Bazley's bounds for two particles on a sphere, with van der Waals repulsion

Two spin-½ fermions on the surface of a sphere in ℝ³ have H = −½(∇₁² + ∇₂²) + V, with V = 10/r⁶ along the chord r, for unit radius. E is the lowest level of symmetry ³Dᵉ, whose states are functions of r times x₁y₁ − x₂y₂.

Bounds are rounded outwards (lower ones down, upper ones up). Gaps come from the printed numbers.

Write the state as f(r) times the free state with orbital momenta 0 and 2. On f, H = 3 + K + V, and means ⟨…⟩ have the weight r³(4 − r²) on [0, 2]. Here Krᵏ = ¼k(k + 6) rᵏ − k(k + 2) rᵏ⁻², so Kr² = −8 + 4r². ⟨Krᵏ⟩ = 0 gives ⟨r²⟩ = 2, ⟨r⁴⟩ = 24/5, ⟨r⁶⟩ = 64/5, ⟨r⁸⟩ = 256/7 and ⟨r¹⁰⟩ = 768/7.

K has eigenfunctions f₀ = 1 and f₁ = 1 − (1/2)r², at 0 and 4, and ⟨f₁²⟩ = ⟨1 − r² + (1/4)r⁴⟩ = 1 − 2 + 6/5 = 1/5. If P projects on the first n, Schwarz's inequality gives Bazley's V ≥ P(PV⁻¹P)⁻¹P. K plus this smaller operator is an n × n matrix with all other levels untouched, so its levels are lower bounds. V⁻¹ = r⁶/10 needs
⟨f₀|r⁶|f₀⟩ = ⟨r⁶⟩ = 64/5
⟨f₀|r⁶|f₁⟩ = ⟨r⁶ − (1/2)r⁸⟩ = 64/5 − 128/7 = −192/35
⟨f₁|r⁶|f₁⟩ = ⟨r⁶ − r⁸ + (1/4)r¹⁰⟩ = 64/5 − 256/7 + 192/7 = 128/35.
Normalized, V⁻¹ ≈ [[1.280, −1.227], [−1.227, 1.829]], which is inverted before rounding.
n = 1 gives the level 10/(64/5) ≈ 0.781 < 4, so E − 3 ≥ 0.781.
For n = 2, inverting and adding K gives [[2.1875, 1.4674], [1.4674, 5.5313]], with lowest eigenvalue 3.8594 − √(1.6719² + 1.4674²) ≈ 1.635 < 10, so E − 3 ≥ 1.634.

Against the weight's r³, ⟨r⁻⁶⟩ diverges, so first-order theory gives no upper bound. Here are the bounds on E − 3, with gaps relative to V's shift of this level, about 1.78.
n | lower | below the final upper bound
1 | 0.781 | 56%
2 | 1.634 | 8.3%
4 | 1.759 | 1.3%
8 | 1.78097 | 0.020%
16 | 1.7813279 | 0.00034%
32 | 1.7813339728 | 5.2×10⁻⁷%
Inner projections and Rayleigh–Ritz on 24 powers of r, odd ones included and the trial ones starting at r² (0.26 s), give 1.781333968 ≤ E − 3 ≤ 1.781333982. Altogether 4.7813339728 ≤ E ≤ 4.781333982.